Extended Bose–Hubbard model on the pyrochlore lattice at filling 1/3

Each site of the infinite pyrochlore lattice (corner-sharing tetrahedra) holds any number of bosons, n = b†b. A site has 6 neighbours.
H = −Σ_⟨ij⟩ K_ij + 8 Σ_⟨ij⟩ n_i n_j + Σ u_i, with K_ij = b_i†b_j + h.c. and u = 30n(n − 1).
Bound e, the lowest energy per site at mean density ⟨n⟩ = 1/3.

Bounds and percentage ranges are rounded outwards (lower ends down, upper ends up). Gaps and other percentages come from the printed numbers.

Anderson's bound writes H as a sum of overlapping cluster Hamiltonians h, each at least its lowest level. A chemical potential handles the density: replacing u by v = u + 6n shifts e by 2. Each h conserves N = Σ n, so small N can be diagonalized (levels at or near the minimum are rounded down, to certified floors). For the tail of large N, h is bounded by a sum of one-site floors, since ±K_ij ≤ n_i + n_j, and n_i n_j ≥ 0.
A bond has h = −K₁₂ + 8n₁n₂ + (1/6)(v₁ + v₂). On |1, 1⟩, |2, 0⟩ (symmetrized) it is [10, −2; −2, 12]. For N = 0…2 the lowest levels are 0, −0.0001, 8.764. For whole n the floor is 5n² − 5n ≥ 0 on each end, so h ≥ 0 for all N. So e ≥ −2 + 3 × (−0.0001) ≥ −2.001.

For the star of bonds around a site, let h be 0.49u + 0.02n at the centre, plus the mean of 0.51u − 1.24n − 3K + 24n n_centre over its 6 neighbours. For N = 0…4 the lowest levels are 0, −1.3234, −0.959, −0.983, −1.076, and none is below −1.317 from there to N = 8. For whole n the floor is 14.7n² − 17.68n ≥ 5n − 7.98 on the centre and 2.55n² − (977/300)n ≥ 5n − 947/150 on each of 6 tips, so h ≥ 5N − 45.86, which is at least −0.86 from N = 9 on. The stars add up to H with u replaced by u − 1.22n, so e ≥ 61/150 − 1.3234 ≥ −0.917.

Trial states bound e from above. The best Gutzwiller product of one-site states that was found has probabilities P(0), P(1), … ≈ 0.876, 0.124, <0.001, … with |⟨b⟩| = 0.34 on 3 of 4 sites, and 0.043, 0.954, 0.003, <0.001, … with |⟨b⟩| = 0.28 on 1 of 4 sites. From its unrounded amplitudes, on-site energy 0.0522, neighbours' interaction 1.6194 and hopping −0.6192 give e ≤ 1.053. Products of clusters of 2 sites, holding 1/6 of the bonds, give 0.978. Those of 3 sites, holding 1/3 of the bonds, give 0.876. Those of 4 sites, holding 1/2 of the bonds, give 0.758.

In the table, a cluster's bonds first have equal weights within a class, each with its share of its ends. Then each u, n, K_ij and n_i n_j gets its own weight. The chemical potential is optimized for every entry. Sectors up to the listed N are certified one by one, on symmetric states, which hold the lowest level by Perron–Frobenius. A double star is a bond and every bond that touches it. A star's rim is the bonds among its tips. 'With all neighbours' adds every adjacent site, and all bonds among them. A 4-clique is four mutually bonded sites. An asterisk means that the tail's floor is reached, so a higher N could do better. Gaps from the reweighted bounds to 0.758 are relative to T = 1.39, the size of the hopping energy in the cluster product.
clusters | sites | N ≤ | states in the largest sector | e ≥ (equal) | e ≥ (reweighted) | gap | seconds
bonds | 2 | 24 | 13 | −2.001 | −2.001 | 198% | 0.05
triangles | 3 | 4 | 4 | −2.001 | −2.001 | 198% | 0.02
4-cliques | 4 | 5 | 6 | −0.409 | −0.409 | 84% | 0.03
stars | 7 | 8 | 64 | −1.201 | −0.915 | 120% | 0.06
stars with their rims | 7 | 12 | 705 | −0.266 | 0.020 | 53% | 0.7
double stars | 10 | 16 | 50982 | −0.679 | −0.379 | 82% | 31
bonds with all neighbours | 10 | 16 | 50982 | −0.206 | 0.083* | 49% | 54

For the bonds with all neighbours, leaving the weights of n, of u or of the bonds unoptimized gives 0.075, 0.052 or −0.201. With all weights free, also making equivalent sites agree on every P(n) up to n = 4 adds nothing visible. Thus 0.083 ≤ e ≤ 0.758, and the Gutzwiller bound is too high by 21% to 70% of T.

With the hopping scaled by s, using reweighted stars with their rims:
s | e ≥ | Gutzwiller e ≤ | its largest |⟨b⟩|
1/4 | 1.050 | 1.325 | 0.47
1/2 | 0.733 | 1.305 | 0.32
3/4 | 0.388 | 1.191 | 0.32
5/4 | −0.368 | 0.869 | 0.44
3/2 | −0.773 | 0.482 | 0.51
2 | −1.623 | −0.318 | 0.52
As e is concave in s, the true hopping energy at s = 1 is at least (−1.623 − 0.758)/1 = −2.381 and at most (0.758 − 1.05)/0.75 < −0.389.